Do the charges −1, −0.95 and 1.1 bind at masses 1, 0.8 and ∞?

In the 3D continuum (ħ = 1), three particles with masses 1, 0.8 and ∞ and charges −1, −0.95 and 1.1 have
H = p₁²/2 + 5p₂²/8 + 0.95/r₁₂ − 1.1/r₁₃ − 1.045/r₂₃.
E is the bottom of the spectrum, with particle 3 fixed.

Final and intermediate bounds are rounded outwards (lower ones down, upper ones up), with their coefficients rounded in the safe direction. Percentages come from the printed numbers.

1. The threshold. The atom 13 has reduced mass 1 and energy −0.605 and the atom 23 has reduced mass 0.8 and energy −0.43681, so binding means E < −0.605. Far away, particle 2 feels −0.095/r, which guarantees some binding but not how much.

2. One exponential. Any state's mean energy bounds E from above. Put r₁₂ = x + y, r₁₃ = x + z, r₂₃ = y + z, with volume r₁₂r₁₃r₂₃ dx dy dz. For the weight exp(−αx − βy − γz), let Π = αβγ. In units of 1/Π³, the overlap (the integral of 1) is 2(α + β + γ)(αβ + αγ + βγ) − 4Π, and the integral of 1/r₁₂ is 2α²β² + (α + β + γ)Π. By parts, ψ = e^(−F) has ⟨p²⟩ = ⟨∇²F⟩/2. Between two exponentials with exponents a, b and a′, b′ at a particle, its p² gives (a + b)(a′ + b′) − (ab′ + a′b)(1 − cos θ), with θ the angle there, and the integral of 1 − cos θ₁ is 4α²(β + γ). Take ψ = exp(r₁₂/2 − 11r₁₃/2 − 3r₂₃/2).
ψ² has (α, β, γ) = (10, 2, 14), Π = 280 and overlap 2·26·188 − 4·280 = 8656. 1/r₁₂ gives 2·20² + 7280 = 8080, 1/r₁₃ gives 2·140² + 7280 = 46480 and 1/r₂₃ gives 2·28² + 7280 = 8848.
Then p₁² gives −(1/2)·8080 + (11/2)·46480 = 251600 and p₂² gives −(1/2)·8080 + (3/2)·8848 = 9232. The kinetic energy is (1/2)·251600 + (5/8)·9232 = 131570 and the net attraction is −0.95·8080 + 1.1·46480 + 1.045·8848 = 52698.16.
Multiplying the exponents by λ gives ⟨H⟩ ≤ 15.200λ² − 6.0880λ. At λ ≈ 0.2003, E ≤ −6.0880²/(4·15.200) ≤ −0.6096. That is 0.76% below −0.605.

3. Two exponentials. Take ψ = φ + 0.8χ, with φ = exp(2r₁₂ − 5r₁₃ − 6r₂₃) and χ = exp(−6r₁₃ − r₂₃).
φ² has (α, β, γ) = (6, 8, 22), Π = 1056 and overlap 2·36·356 − 4·1056 = 21408. 1/r₁₂ gives 2·48² + 38016 = 42624, 1/r₁₃ gives 2·132² + 38016 = 72864 and 1/r₂₃ gives 2·176² + 38016 = 99968.
Then p₁² gives −2·42624 + 5·72864 = 279072 and p₂² gives −2·42624 + 6·99968 = 514560. The kinetic energy is (1/2)·279072 + (5/8)·514560 = 461136 and the net attraction is −0.95·42624 + 1.1·72864 + 1.045·99968 = 144124.16.
φχ has (α, β, γ) = (9, 5, 18), Π = 810 and overlap 2·32·297 − 4·810 = 15768. 1/r₁₂ gives 2·45² + 25920 = 29970, 1/r₁₃ gives 2·162² + 25920 = 78408 and 1/r₂₃ gives 2·90² + 25920 = 42120. The three 1 − cos θ give 7452, 2700 and 18144.
Then p₁² gives 18·15768 + 12·7452 = 373248 and p₂² gives 4·15768 + 2·2700 = 68472. The kinetic energy is (1/2)·373248 + (5/8)·68472 = 229419 and the net attraction is −0.95·29970 + 1.1·78408 + 1.045·42120 = 101792.7.
χ² has (α, β, γ) = (12, 2, 14), Π = 336 and overlap 2·28·220 − 4·336 = 10976. 1/r₁₂ gives 2·24² + 9408 = 10560, 1/r₁₃ gives 2·168² + 9408 = 65856 and 1/r₂₃ gives 2·28² + 9408 = 10976.
Then p₁² gives 6·65856 = 395136 and p₂² gives 10976. The kinetic energy is (1/2)·395136 + (5/8)·10976 = 204428 and the net attraction is −0.95·10560 + 1.1·65856 + 1.045·10976 = 73879.52.
Relative to φ², the other two have the weights 1.6·(176/135)³ ≈ 3.545330 and 0.64·(22/7)³ ≈ 19.86799. The sums are about 295382 for the norm, 5336080 for the kinetic energy and 1972850 for the attraction.
Multiplying the exponents by λ gives ⟨H⟩ ≤ 18.066λ² − 6.6789λ. At λ ≈ 0.1848, E ≤ −6.6789²/(4·18.066) ≤ −0.6172.

4. Bazley's lower bound. Without 0.95/r₁₂ the ground state is exp(−1.1r₁₃ − 0.836r₂₃), at −0.605 − 0.43681 = −1.04181, and the next level is 0.3276075 higher. The bare ground state has ⟨r₁₂⟩ = 3/2.2 + 3/1.672 − (3·1.1² + 7·1.1·0.836 + 3·0.836²)/(2·1.936³) ≤ 2.320, so by Cauchy–Schwarz 0.95/r₁₂ is at least 0.95/2.320 times its projector. That lifts this one state and leaves the next level where it is.
E ≥ −1.04181 + min(0.95/2.320, 0.3276075) ≥ −0.7143.

Result: −0.7143 ≤ E ≤ −0.6172. The system is bound by at least 0.6172 − 0.605 = 0.0122, or about 2.0% of the atom's binding energy. A large basis gives −0.6195 (uncertified), so the proof finds about 84% of the binding.
Step 3's state has ⟨1/r₁₂⟩ ≤ 0.225, ⟨1/r₁₃⟩ ≈ 1.04 and ⟨1/r₂₃⟩ ≈ 0.292. So it stays below −0.605 while the coefficient of 1/r₁₂ is under 0.95 + 0.0122/0.225 ≥ 1.004.

Second case. Three particles with masses 1, 0.8 and ∞ and charges −1, −1.05 and 1.1 have
H = p₁²/2 + 5p₂²/8 + 1.05/r₁₂ − 1.1/r₁₃ − 1.155/r₂₃.

1. The threshold. The atom 13 has reduced mass 1 and energy −0.605 and the atom 23 has reduced mass 0.8 and energy −0.53361, so binding means E < −0.605. Far away, particle 2 feels −0.105/r, which guarantees some binding but not how much.

2. One exponential. Take ψ = exp(r₁₂ − 11r₁₃/2 − 7r₂₃/2).
ψ² has (α, β, γ) = (9, 5, 18), Π = 810 and overlap 2·32·297 − 4·810 = 15768. 1/r₁₂ gives 2·45² + 25920 = 29970, 1/r₁₃ gives 2·162² + 25920 = 78408 and 1/r₂₃ gives 2·90² + 25920 = 42120.
Then p₁² gives −29970 + (11/2)·78408 = 401274 and p₂² gives −29970 + (7/2)·42120 = 117450. The kinetic energy is (1/2)·401274 + (5/8)·117450 = 1096173/4 and the net attraction is −1.05·29970 + 1.1·78408 + 1.155·42120 = 103428.9.
Multiplying the exponents by λ gives ⟨H⟩ ≤ 17.380λ² − 6.5594λ. At λ ≈ 0.1887, E ≤ −6.5594²/(4·17.380) ≤ −0.6188. That is 2.3% below −0.605.

3. Two exponentials. Take ψ = φ + 0.9χ, with φ = exp(r₁₂ − 11r₁₃ − 4r₂₃) and χ = exp(2r₁₂ − 7r₁₃ − 11r₂₃).
φ² has (α, β, γ) = (20, 6, 30), Π = 3600 and overlap 2·56·900 − 4·3600 = 86400. 1/r₁₂ gives 2·120² + 201600 = 230400, 1/r₁₃ gives 2·600² + 201600 = 921600 and 1/r₂₃ gives 2·180² + 201600 = 266400.
Then p₁² gives −230400 + 11·921600 = 9907200 and p₂² gives −230400 + 4·266400 = 835200. The kinetic energy is (1/2)·9907200 + (5/8)·835200 = 5475600 and the net attraction is −1.05·230400 + 1.1·921600 + 1.155·266400 = 1079532.
φχ has (α, β, γ) = (15, 12, 33), Π = 5940 and overlap 2·60·1071 − 4·5940 = 104760. 1/r₁₂ gives 2·180² + 356400 = 421200, 1/r₁₃ gives 2·495² + 356400 = 846450 and 1/r₂₃ gives 2·396² + 356400 = 670032. The three 1 − cos θ give 40500, 27648 and 117612.
Then p₁² gives 50·104760 + 29·40500 = 6412500 and p₂² gives 27·104760 + 19·27648 = 3353832. The kinetic energy is (1/2)·6412500 + (5/8)·3353832 = 5302395 and the net attraction is −1.05·421200 + 1.1·846450 + 1.155·670032 = 1262721.96.
χ² has (α, β, γ) = (10, 18, 36), Π = 6480 and overlap 2·64·1188 − 4·6480 = 126144. 1/r₁₂ gives 2·180² + 414720 = 479520, 1/r₁₃ gives 2·360² + 414720 = 673920 and 1/r₂₃ gives 2·648² + 414720 = 1254528.
Then p₁² gives −2·479520 + 7·673920 = 3758400 and p₂² gives −2·479520 + 11·1254528 = 12840768. The kinetic energy is (1/2)·3758400 + (5/8)·12840768 = 9904680 and the net attraction is −1.05·479520 + 1.1·673920 + 1.155·1254528 = 1686795.84.
Relative to φ², the other two have the weights 1.8·(20/33)³ ≈ 0.4007012 and 0.81·(5/9)³ = 5/36. The sums are about 145897 for the norm, 8975930 for the kinetic energy and 1819780 for the attraction.
Multiplying the exponents by λ gives ⟨H⟩ ≤ 61.523λ² − 12.473λ. At λ ≈ 0.1014, E ≤ −12.473²/(4·61.523) ≤ −0.6321.

4. Bazley's lower bound. Without 1.05/r₁₂ the ground state is exp(−1.1r₁₃ − 0.924r₂₃), at −0.605 − 0.53361 = −1.13861, and the next level is 0.4002075 higher. The bare ground state has ⟨r₁₂⟩ = 3/2.2 + 3/1.848 − (3·1.1² + 7·1.1·0.924 + 3·0.924²)/(2·2.024³) ≤ 2.185, so by Cauchy–Schwarz 1.05/r₁₂ is at least 1.05/2.185 times its projector.
E ≥ −1.13861 + min(1.05/2.185, 0.4002075) ≥ −0.7385.

Result: −0.7385 ≤ E ≤ −0.6321. The system is bound by at least 0.6321 − 0.605 = 0.0271, or about 4.5% of the atom's binding energy. A large basis gives −0.6357 (uncertified), so the proof finds about 88% of the binding.
Step 3's state has ⟨1/r₁₂⟩ ≤ 0.324, ⟨1/r₁₃⟩ ≈ 0.941 and ⟨1/r₂₃⟩ ≈ 0.493. So it stays below −0.605 while the coefficient of 1/r₁₂ is under 1.05 + 0.0271/0.324 ≥ 1.133.